Testing seven moments of three qubits

X, Y, Z are Pauli matrices. Does any state have these means?
  (a) ⟨Z₃⟩ = 0, ⟨Y₁Y₃⟩ = −0.4, ⟨Z₁X₂⟩ = 0.9, ⟨X₁X₂X₃⟩ = 0.4, ⟨X₁Z₂X₃⟩ = 0.3, ⟨Z₁X₂Z₃⟩ = −0.1, ⟨Z₁Z₂Z₃⟩ = 0.1
  (b) ⟨Z₃⟩ = 0, ⟨Y₁Y₃⟩ = 0.1, ⟨Z₁X₂⟩ = −0.1, ⟨X₁X₂X₃⟩ = 0.5, ⟨X₁Z₂X₃⟩ = 0.5, ⟨Z₁X₂Z₃⟩ = −0.4, ⟨Z₁Z₂Z₃⟩ = −0.7
  (c) ⟨Z₃⟩ = 0, ⟨Y₁Y₃⟩ = 0.4, ⟨Z₁X₂⟩ = 0.4, ⟨X₁X₂X₃⟩ = 0.8, ⟨X₁Z₂X₃⟩ = 0.4, ⟨Z₁X₂Z₃⟩ = −0.4, ⟨Z₁Z₂Z₃⟩ = 0
  (d) ⟨Z₃⟩ = 0.6, ⟨Y₁Y₃⟩ = −0.4, ⟨Z₁X₂⟩ = 0.2, ⟨X₁X₂X₃⟩ = 0.4, ⟨X₁Z₂X₃⟩ = 0, ⟨Z₁X₂Z₃⟩ = −0.4, ⟨Z₁Z₂Z₃⟩ = −0.4

(a) For A = x₁·Z₁X₃ + x₂·X₂X₃ + x₃·X₁Z₃ + x₄·iX₂Y₃ + x₅·iZ₂Y₃ with real x, every state has ⟨A†A⟩ = xᵀMx ≥ 0. Here Mᵢⱼ is the real part of ⟨Oᵢ†Oⱼ⟩, for the operators O in A:
  M₁₁ = 1; M₁₂ = ⟨Z₁X₂⟩; M₁₃ = ⟨Y₁Y₃⟩; M₁₄ = −⟨Z₁X₂Z₃⟩; M₁₅ = −⟨Z₁Z₂Z₃⟩
  M₂₂ = 1; M₂₃ = 0; M₂₄ = −⟨Z₃⟩; M₂₅ = 0
  M₃₃ = 1; M₃₄ = ⟨X₁X₂X₃⟩; M₃₅ = ⟨X₁Z₂X₃⟩
  M₄₄ = 1; M₄₅ = 0
  M₅₅ = 1
With the given numbers, M = [[1, 0.9, −0.4, 0.1, −0.1], [0.9, 1, 0, 0, 0], [−0.4, 0, 1, 0.4, 0.3], [0.1, 0, 0.4, 1, 0], [−0.1, 0, 0.3, 0, 1]]. No principal 2 × 2 minor is negative. Completing squares,
  10xᵀMx = (1/10)(9x₁ + 10x₂)² + (1/10)(x₁ + 4x₃ + 10x₄)² + (1/45)(9x₁ − 22x₃ − 5x₅)² + (5/153)(x₃ + 17x₅)² − (203/85)x₃².

The squared forms are independent, so a negative coefficient makes xᵀMx negative for some x, and no state has these means. For example, A = 3Z₁X₃ − 3X₂X₃ + 2X₁Z₃ − iX₂Y₃ demands 23 − 18⟨Z₁X₂⟩ + 12⟨Y₁Y₃⟩ + 6⟨Z₁X₂Z₃⟩ − 6⟨Z₃⟩ − 4⟨X₁X₂X₃⟩ ≥ 0, but 23 − 18·0.9 + 12·(−0.4) + 6·(−0.1) − 4·0.4 = −0.2.

(b) With the given numbers, M = [[1, −0.1, 0.1, 0.4, 0.7], [−0.1, 1, 0, 0, 0], [0.1, 0, 1, 0.5, 0.5], [0.4, 0, 0.5, 1, 0], [0.7, 0, 0.5, 0, 1]]. Completing squares,
  10xᵀMx = (1/10)(−x₁ + 10x₂)² + (1/10)(4x₁ + 5x₃ + 10x₄)² + (1/10)(7x₁ + 5x₃ + 10x₅)² + (1/20)(−9x₁ + 10x₃)² − (13/20)x₁².

No state has these means: A = 3Z₁X₃ + 2X₁Z₃ − 2iX₂Y₃ − 3iZ₂Y₃ demands 26 + 12⟨Y₁Y₃⟩ + 12⟨Z₁X₂Z₃⟩ + 18⟨Z₁Z₂Z₃⟩ − 8⟨X₁X₂X₃⟩ − 12⟨X₁Z₂X₃⟩ ≥ 0, but 26 + 12·0.1 + 12·(−0.4) + 18·(−0.7) − 8·0.5 − 12·0.5 = −0.2.

(c) With the given numbers, M = [[1, 0.4, 0.4, 0.4, 0], [0.4, 1, 0, 0, 0], [0.4, 0, 1, 0.8, 0.4], [0.4, 0, 0.8, 1, 0], [0, 0, 0.4, 0, 1]]. Completing squares,
  5xᵀMx = (1/5)(2x₁ + 5x₂)² + (1/5)(2x₃ + 5x₅)² + (1/5)(2x₁ + 4x₃ + 5x₄)² + (1/25)(2x₁ + 5x₃)² + (81/25)x₁².

No square has a negative coefficient, which proves nothing by itself. But the means are those of 2|↑↓↑⟩ + 2|↓↑↓⟩ + |↓↓↑⟩ − |↓↓↓⟩ (with Z = 1 on ↑), of squared norm 10.

(d) With the given numbers, M = [[1, 0.2, −0.4, 0.4, 0.4], [0.2, 1, 0, −0.6, 0], [−0.4, 0, 1, 0.4, 0], [0.4, −0.6, 0.4, 1, 0], [0.4, 0, 0, 0, 1]]. Completing squares,
  5xᵀMx = (1/5)(2x₁ + 5x₅)² + (1/5)(x₁ + 5x₂ − 3x₄)² + (1/5)(−2x₁ + 5x₃ + 2x₄)² + (1/60)(17x₁ + 12x₄)² − (97/60)x₁².

No state has these means: A = 2Z₁X₃ − X₂X₃ + X₁Z₃ − 2iX₂Y₃ − iZ₂Y₃ demands 11 − 4⟨Z₁X₂⟩ + 4⟨Y₁Y₃⟩ + 8⟨Z₁X₂Z₃⟩ + 4⟨Z₁Z₂Z₃⟩ − 4⟨Z₃⟩ − 4⟨X₁X₂X₃⟩ − 2⟨X₁Z₂X₃⟩ ≥ 0, but 11 − 4·0.2 + 4·(−0.4) + 8·(−0.4) + 4·(−0.4) − 4·0.6 − 4·0.4 = −0.2.